Delsarte–Yudin bounds for 28 particles on the sphere S² with the logarithmic repulsion −ln r

N = 28 classical particles lie on the unit sphere in ℝ³, and r is the chord between two. The energy E sums −ln r over all 378 pairs, and E₀ is its minimum.

Bounds are rounded outwards (lower ones down, upper ones up). Gaps come from the printed bounds, and shares of the gap are rounded so that they add up.

With t = x·y = 1 − r²/2, a pair has f(t) = −½ ln(2 − 2t). The zonal polynomials of S² are P₁ = t, P₂ = (3t² − 1)/2, P₃ = (5t³ − 3t)/2, P₄ = (35t⁴ − 30t² + 3)/8, P₅ = (63t⁵ − 70t³ + 15t)/8, P₆ = (231t⁶ − 315t⁴ + 105t² − 5)/16, P₇ = (429t⁷ − 693t⁵ + 315t³ − 35t)/16, … By the addition theorem, each structure factor S_k = 1 + (1/14) Σ_pairs P_k(t) is a sum of squares. For h = Σ c_k P_k,
E = 392 c₀ − 14 h(1) + Σ_pairs (f − h) + 14 Σ_(k≥1) c_k S_k,
so E₀ ≥ 392 c₀ − 14 h(1) if h ≤ f and c₁, c₂, … ≥ 0.

Where should h touch f? The uniform moments are ⟨t^j⟩ = 0, 1/3, 0, 1/5, 0, 1/7, 0, 1/9, 0, … If S₁ to S_m vanished, a particle's 27 partners would have Σ t^j = 28⟨t^j⟩ − 1 = −1, 25/3, −1, 23/5, −1, 3, −1, 19/9, −1, … up to j = m. Rule m, the Gauss or Radau quadrature for these sums, puts w partners at each root t of a polynomial. As f's derivatives are nonnegative, its Hermite interpolant there is an h ≤ f. Each has c_k ≥ 0, and proves E₀ ≥ 14 Σ w f. The last column is the rule's own 1 + Σ w P_(m+1)(t), which no real configuration can make negative. All entries are calculated from the unrounded t and w.
m | polynomial | t (w) | f(t) | lower bound | S_(m+1)
1 | 27t + 1 | −1/27 (27) | −0.3648 | −137.9 | −12
2 | (t + 1)(39t − 11) | −1 (6.72), 11/39 (20.28) | −0.6931, −0.1809 | −116.6 | −13
3 | 36t² + 3t − 11 | −0.596 (13.39), 0.513 (13.61) | −0.5803, 0.01284 | −106.32 | −8.6
4 | (t + 1)(55t² − 16t − 11) | −1 (2.96), −0.325 (13.66), 0.616 (10.38) | −0.6931, −0.4872, 0.1316 | −102.74 | −8.6
5 | 95t³ + 15t² − 51t − 3 | −0.788 (7.31), −0.058 (11.77), 0.688 (7.91) | −0.6372, −0.3749, 0.2366 | −100.81 | −5.8
6 | (t + 1)(70t³ − 15t² − 30t + 3) | −1 (1.62), −0.607 (8.53), 0.097 (10.23), 0.724 (6.62) | −0.6931, −0.5839, −0.2953, 0.2976 | −100.089 | −4.9
7 | 105t⁴ + 35t³ − 75t² − 15t + 6 | −0.877 (4.31), −0.413 (8.21), 0.212 (8.66), 0.745 (5.82) | −0.6615, −0.5193, −0.2275, 0.3364 | −99.787 | −2.0
8 | (t + 1)(63t⁴ + 7t³ − 42t² − 3t + 3) | −1 (0.84), −0.785 (4.93), −0.325 (7.63), 0.249 (7.99), 0.750 (5.61) | −0.6931, −0.6362, −0.4873, −0.2034, 0.3461 | −99.7324 | 2.1
At m = 9, 189t⁵ + 315t⁴ − 70t³ − 210t² − 15t + 15 has a root outside (−1, 1). Rule 8 has S₁₀ = 8.4, S₁₁ = −2.1, S₁₂ = −1.1, S₁₃ = 0.52, S₁₄ = 0.65.

For an explicit h of degree 7, round the nodes to −0.9, −0.9, −0.4, −0.4, 0.2, 0.2, 0.75, 0.75 (doubled where h is tangent). Calculated unrounded and shown to 5 decimals, f's divided differences are
order 0: −0.6675, −0.6675, −0.51481, −0.51481, −0.235, −0.235, 0.34657, 0.34657
order 1: 0.26316, 0.30538, 0.35714, 0.46635, 0.625, 1.05741, 2
order 2: 0.08445, 0.10352, 0.18201, 0.26442, 0.7862, 1.7138
order 3: 0.03815, 0.07135, 0.13736, 0.45372, 1.68655
order 4: 0.03018, 0.06001, 0.27509, 1.07202
order 5: 0.02712, 0.13035, 0.69298
order 6: 0.06257, 0.34099
order 7: 0.16874
h = −0.6675 + 0.26316(t + 0.9) + 0.08445(t + 0.9)² + 0.03815(t + 0.9)²(t + 0.4) + 0.03018(t + 0.9)²(t + 0.4)² + 0.02712(t + 0.9)²(t + 0.4)²(t − 0.2) + 0.06257(t + 0.9)²(t + 0.4)²(t − 0.2)² + 0.16874(t + 0.9)²(t + 0.4)²(t − 0.2)²(t − 0.75)
= −0.34702 + 0.50202t + 0.26049t² + 0.13797t³ + 0.01787t⁴ + 0.12427t⁵ + 0.30724t⁶ + 0.16874t⁷
= −0.21272 + 0.6943 P₁ + 0.33017 P₂ + 0.182 P₃ + 0.09985 P₄ + 0.05039 P₅ + 0.02128 P₆ + 0.00629 P₇.
Here f − h = (t + 0.9)²(t + 0.4)²(t − 0.2)²(t − 0.75)² f⁽⁸⁾(ξ)/40320 ≥ 0, h(1) = 1.1716 and E₀ ≥ −99.79.

Rule 8 violates S₁₁ ≥ 0. Linear programs go further, with h ≤ f proved in interval arithmetic.
degree | k > 8 held at S_k ≈ 0 | nearest shells t (w) with w ≥ 0.01, uncertified | lower bound | next S_k ≤ −0.002 (k ≤ 26) | seconds
11 | 11 | −0.313 (7.44), 0.252 (7.91), 0.75 (5.6) | −99.7300 | S₁₂ = −3.3 | 0.07
12 | 11, 12 | −0.24 (5.51), 0.262 (7.62), 0.751 (5.56) | −99.7245 | S₁₃ = −3.0 | 0.07
13 | 11, 12, 13 | −0.07 (3), 0.279 (6.95), 0.752 (5.52) | −99.7190 | S₁₄ = −2.5 | 0.1
14 | 11, 12, 13, 14 | 0.07 (3.37), 0.305 (5.64), 0.752 (5.48) | −99.7146 | S₁₅ = −1.7 | 0.08
26 | 11, 12, 13, 14, 15, 22, 23, 24 | 0.136 (4.26), 0.331 (4.32), 0.753 (5.45) | −99.7125 | – | 0.1

The best of 1000 numerical descents has, numerically, the point group T, 3 kinds of site (12 + 12 + 4) and the Delaunay coordinations 5 (×12), 6 (×16), with t from −0.975 to 0.791. Its verified energy gives −99.7125 ≤ E₀ ≤ −99.6586. Random positions average −73.01, so the correlation energy (the amount that the upper bound saves) is 26.65. Relative to the correlation energy, the gap is 143% at degree 1, 64% at 2, 25% at 3, 12% at 4, 4.3% at 5, 1.6% at 6, 0.48% at 7, 0.28% at 8, 0.27% at 11, 0.25% at 12, 0.23% at 13, 0.21% at 14 and 0.20% at 26.

Of the remaining gap of 0.0539, Σ (f − h) supplies 50.3% (all shares are uncertified, and from unrounded values). Here the trial's pairs are assigned to the relaxed optimum's nearest shell in t, for the first 7 of 10:
r | partners, relaxed | partners, trial | share of gap
0.703 | 5.45 | 5.57 | 46.6%
1.157 | 4.32 | 4.71 | 2.5%
1.314 | 4.26 | 2.57 | under 0.1%
1.375 | 0.068 | 1.71 | under 0.1%
1.619 | 5.68 | 5.14 | 0.6%
1.762 | 2.59 | 2.57 | 0.2%
1.869 | 0.59 | 0.86 | under 0.1%
The S_k supply 49.7%, with 13.9% from those that the next table leaves out. Forbidding P_k at degree 26 adds the last column to the relative gap. A 0 means zero within the solvers' tolerance.
k | c_k | relaxed S_k | trial S_k | share of gap | loss
1 | 0.697 | 0 | 0 | 0% | 494%
2 | 0.334 | 0 | 0 | 0% | 124%
6 | 0.0260 | 0 | 0.029 | 19.8% | 3.3%
7 | 0.00988 | 0 | 0.0030 | 0.8% | 1.2%
8 | 0.00239 | 0 | 0.0039 | 0.2% | 0.12%
9 | 0 | 3.5 | 4.5 | 0% | 0
10 | 0 | 4.9 | 2.9 | 0% | 0
11 | 0.000566 | 0 | 0.48 | 7.1% | 0.034%
12 | 0.000848 | 0 | 0.36 | 7.9% | 0.036%

No slack term can exceed the gap, so a ground state has every r ≥ 0.44 (by interval bounds on the last f − h; the trial's least is 0.647) and S₁ ≤ 0.0539/(14c₁) ≤ 0.0056, or |Σx| ≤ 0.40.